Rotating before bounding: a multi-spin Ising model in a transverse field on the complete bipartite graph of 2 + 3 sites

Each site has a spin ½ with Pauli matrices X, Y, Z, and a string is a product of these. Enclose the lowest eigenvalue E₀ of
  (a) H = −2Z₁Z₂Z₃Z₄ − 2Z₁Z₂Z₃Z₅ − 3Z₁Z₂Z₄Z₅ − 2X₁ − 2X₂ − 3X₃ − 5X₄ − 5X₅
  (b) H = −Z₁Z₂Z₃Z₄ − Z₁Z₂Z₃Z₅ − 3Z₁Z₂Z₄Z₅ − 3X₁ − 3X₂ − 3X₃ − 3X₄ − 3X₅

Bounds, including intermediate ones, are rounded outwards (lower ones down, upper ones up). Percentages come from the rounded numbers as printed.

(a) A sum Σ aP of mutually anticommuting strings squares to Σ a², so it is at least −√(Σ a²). Splitting the terms into such groups,
  −3X₃ − 2Z₁Z₂Z₃Z₄ ≥ −√(9 + 4) = −√13
  −5X₄ − 3Z₁Z₂Z₄Z₅ ≥ −√(25 + 9) = −√34
  −5X₅ − 2Z₁Z₂Z₃Z₅ ≥ −√(25 + 4) = −√29
  −2X₁ − 2X₂ ≥ −4 (term by term)
and E₀ ≥ −4 − √13 − √29 − √34 ≥ −18.8217.

A unitary U = exp(iθG/2) keeps the spectrum but changes this bound, so G and θ can be chosen to improve it. A string P that anticommutes with G becomes U†PU = cP + i·sPG, where c = cos θ and s = sin θ. G = Z₁Z₂Y₄Z₅ with c = 0.6, s = −0.8 sends
  −2Z₁Z₂Z₃Z₄ → −1.2Z₁Z₂Z₃Z₄ + 1.6Z₃X₄Z₅, −3Z₁Z₂Z₄Z₅ → −1.8Z₁Z₂Z₄Z₅ + 2.4X₄, −2X₁ → −1.2X₁ + 1.6Y₁Z₂Y₄Z₅, −2X₂ → −1.2X₂ + 1.6Z₁Y₂Y₄Z₅, −5X₄ → −3X₄ − 4Z₁Z₂Z₄Z₅, −5X₅ → −3X₅ + 4Z₁Z₂Y₄Y₅
and gives H′ = −1.2Z₁Z₂Z₃Z₄ + 1.6Z₃X₄Z₅ − 2Z₁Z₂Z₃Z₅ − 5.8Z₁Z₂Z₄Z₅ − 0.6X₄ − 1.2X₁ + 1.6Y₁Z₂Y₄Z₅ − 1.2X₂ + 1.6Z₁Y₂Y₄Z₅ − 3X₃ − 3X₅ + 4Z₁Z₂Y₄Y₅.

Grouping again,
  −1.2X₁ − 2Z₁Z₂Z₃Z₅ + 4Z₁Z₂Y₄Y₅ ≥ −4.631
  −1.2X₂ + 1.6Y₁Z₂Y₄Z₅ ≥ −2
  −3X₃ − 1.2Z₁Z₂Z₃Z₄ ≥ −3.232
  −0.6X₄ + 1.6Z₁Y₂Y₄Z₅ ≥ −1.709
  −3X₅ + 1.6Z₃X₄Z₅ − 5.8Z₁Z₂Z₄Z₅ ≥ −6.724
so E₀ ≥ −18.296.

For an upper bound, use the original H and start from the state with X₁ = X₂ = X₃ = X₄ = X₅ = 1. Apply U in turn for
  G = Z₁Z₂Y₄Z₅, c₁ = 40/41, s₁ = 9/41
  G = Z₁Z₂Y₃Z₅, c₂ = 40/41, s₂ = 9/41
  G = Z₁Z₂Y₃Z₄, c₃ = 40/41, s₃ = 9/41
Only products of the fixed strings have nonzero means in the starting state, so ⟨Z₁Z₂Z₃Z₄⟩ = c₂s₃ = 360/1681, ⟨Z₁Z₂Z₃Z₅⟩ = s₂c₃ = 360/1681, ⟨Z₁Z₂Z₄Z₅⟩ = s₁ = 9/41, ⟨X₁⟩ = ⟨X₂⟩ = c₁c₂c₃ = 64000/68921, ⟨X₃⟩ = c₂c₃ = 1600/1681, ⟨X₄⟩ = c₁c₃ = 1600/1681, ⟨X₅⟩ = c₁c₂ = 1600/1681. This gives ⟨H⟩ = −2·(360/1681) − 2·(360/1681) − 3·(9/41) − 2·(64000/68921) − 2·(64000/68921) − 3·(1600/1681) − 5·(1600/1681) − 5·(1600/1681) ≤ −17.6031.

Hence −18.296 ≤ E₀ ≤ −17.6031, a gap of 3.9% of the trial energy's depth below the spectrum's mean (at 0). Numerically (uncertified) E₀ ≈ −17.6728, so the lower bound has 90% of the slack.

(b) Grouping the terms,
  −3X₃ − Z₁Z₂Z₃Z₄ ≥ −√(9 + 1) = −√10
  −3X₄ − 3Z₁Z₂Z₄Z₅ ≥ −√(9 + 9) = −3√2
  −3X₅ − Z₁Z₂Z₃Z₅ ≥ −√(9 + 1) = −√10
  −3X₁ − 3X₂ ≥ −6 (term by term)
and E₀ ≥ −6 − 3√2 − 2√10 ≥ −16.5672.

G = Y₁Z₂Z₄Z₅ with c = 0.6, s = 0.8 sends
  −Z₁Z₂Z₃Z₄ → −0.6Z₁Z₂Z₃Z₄ − 0.8X₁Z₃Z₅, −Z₁Z₂Z₃Z₅ → −0.6Z₁Z₂Z₃Z₅ − 0.8X₁Z₃Z₄, −3Z₁Z₂Z₄Z₅ → −1.8Z₁Z₂Z₄Z₅ − 2.4X₁, −3X₁ → −1.8X₁ + 2.4Z₁Z₂Z₄Z₅, −3X₂ → −1.8X₂ − 2.4Y₁Y₂Z₄Z₅, −3X₄ → −1.8X₄ − 2.4Y₁Z₂Y₄Z₅, −3X₅ → −1.8X₅ − 2.4Y₁Z₂Z₄Y₅
and gives H′ = −0.6Z₁Z₂Z₃Z₄ − 0.8X₁Z₃Z₅ − 0.6Z₁Z₂Z₃Z₅ − 0.8X₁Z₃Z₄ + 0.6Z₁Z₂Z₄Z₅ − 4.2X₁ − 1.8X₂ − 2.4Y₁Y₂Z₄Z₅ − 3X₃ − 1.8X₄ − 2.4Y₁Z₂Y₄Z₅ − 1.8X₅ − 2.4Y₁Z₂Z₄Y₅.

Grouping again,
  −4.2X₁ − 0.6Z₁Z₂Z₃Z₄ − 2.4Y₁Z₂Z₄Y₅ ≥ −4.875
  −1.8X₂ + 0.6Z₁Z₂Z₄Z₅ ≥ −1.898
  −3X₃ − 0.8X₁Z₃Z₄ − 0.6Z₁Z₂Z₃Z₅ ≥ −3.163
  −1.8X₄ − 2.4Y₁Y₂Z₄Z₅ ≥ −3
  −1.8X₅ − 0.8X₁Z₃Z₅ − 2.4Y₁Z₂Y₄Z₅ ≥ −3.105
so E₀ ≥ −16.041.

For an upper bound, use the original H and start from the state with X₁ = X₂ = X₃ = X₄ = X₅ = 1. Apply U for
  G = Z₁Z₂Y₄Z₅, c₁ = 24/25, s₁ = 7/25
Then ⟨Z₁Z₂Z₃Z₄⟩ = ⟨Z₁Z₂Z₃Z₅⟩ = 0, ⟨Z₁Z₂Z₄Z₅⟩ = s₁ = 7/25, ⟨X₁⟩ = ⟨X₂⟩ = ⟨X₄⟩ = ⟨X₅⟩ = c₁ = 24/25, ⟨X₃⟩ = 1. This gives ⟨H⟩ = −3·(7/25) − 3·(24/25) − 3·(24/25) − 3 − 3·(24/25) − 3·(24/25) = −15.36.

Hence −16.041 ≤ E₀ ≤ −15.36, a gap of 4.4% of the trial energy's depth below the spectrum's mean (at 0). Numerically E₀ ≈ −15.4607, so the lower bound has 85% of the slack.